Bazley's matrices for the lowest S state of two particles of masses 4/3 and 1 around a charge 4

In the continuum, with a fixed nucleus, in units of 1/4 bohr and 16 hartree,
H = 3p₁²/8 + p₂²/2 − 1/r₁ − 1/r₂ + 1/(4r₁₂).
Bound E, the bottom of the spectrum with L = 0 and even parity.

Final and intermediate bounds are rounded outwards (lower ones down, upper ones up). Gaps come from the printed bounds.

1. No repulsion. The lowest S levels Eₖ are −7/6 (1s1s), −19/24 (1s2s), −13/18 (1s3s) and −67/96 (1s4s), with the continuum at −2/3, so E ≥ −1.1667. The radial functions, before normalizing, are
1s of particle 1: e^(−4r/3); 1s of particle 2: e^(−r); 2s of particle 2: (2 − r)e^(−r/2); 3s of particle 2: (27 − 18r + 2r²)e^(−r/3).

2. The matrix B of r₁₂. With x < y the two radii, r₁₂'s Legendre series contains (x²/(3y) + y)P₀. Call the radial integrals Dₖ. For example, particle 1's 1s cloud, spherically averaged, lies at a mean distance r + 9/(16r) − (9/(16r) + 3/8)e^(−8r/3) from a point at radius r.
B₁₁ = D₀ ≈ 1.92966
B₁₂ = D₀ ≈ −0.485058
B₂₂ = D₀ ≈ 6.12570
B₁₃ = D₀ ≈ −0.206483
B₂₃ = D₀ ≈ −1.81860
B₃₃ = D₀ ≈ 13.5582

3. Projecting the repulsion. On any span of these states, 1/(4r₁₂) ≥ B⁻¹/4 by Cauchy–Schwarz, while states outside it keep at least the next bare level. With 1s1s alone, B₁₁ ≤ 1.9297 gives E ≥ min(−7/6 + 1/(4·1.9297), −19/24) ≥ −1.0372.
For more states, let M = 4B + diag(1/(Eₖ − e)). By Sylvester's law of inertia, the projected operator has as many levels below e as there are Eₖ < e, less the number of M's negative pivots. Each M below comes from the rounded B, and its pivots have the same signs with the exact B.
With 1s2s added, at e = −1.0349, above one bare level, M ≈ [0.12947, −1.940232; −1.940232, 28.61408] has pivots 0.13, −0.46. So E ≥ −1.0349.
With 1s3s added, at e = −1.0344, above one bare level, M ≈ [0.15816, −1.940232, −0.825932; −1.940232, 28.62255, −7.27440; −0.825932, −7.27440, 57.4361] has pivots 0.16, 4.82, −9.73. So E ≥ −1.0344.
Likewise, at e = −0.7486, above two bare levels, M ≈ [5.32668, −1.940232, −0.825932; −1.940232, 1.28299, −7.27440; −0.825932, −7.27440, 92.1435] has pivots 5.33, 0.58, −7.56, so the second S level is at least −0.7486.

4. A trial state. Couple the orbitals e^(−3r) (s) and e^(−2r) (s), which have ⟨p²⟩ = 9 and 4, and ⟨1/r⟩ = 3 and 2.
The first has the potential 1/r − (1/r + 3)e^(−6r), which over the second's radial density 32r²e^(−4r) gives F⁰ = 2 − 0.32 − 0.192 = 1.488.
Multiplying the exponents by t gives ⟨H⟩ ≤ 5.375t² − 4.628t, whose minimum at t ≈ 0.4305 proves E ≤ −0.9962.

Result: −1.0344 ≤ E ≤ −0.9962. Relative to the trial energy's rise above step 1, 0.1705, the gaps are 24.0% (one state), 22.7% (two states) and 22.4% (three states). A large basis gives −1.0004 (uncertified), 0.034 above the lower bound and 0.0042 below the upper. Removing the outer particle within this sector takes between 5.27 and 5.89 hartrees.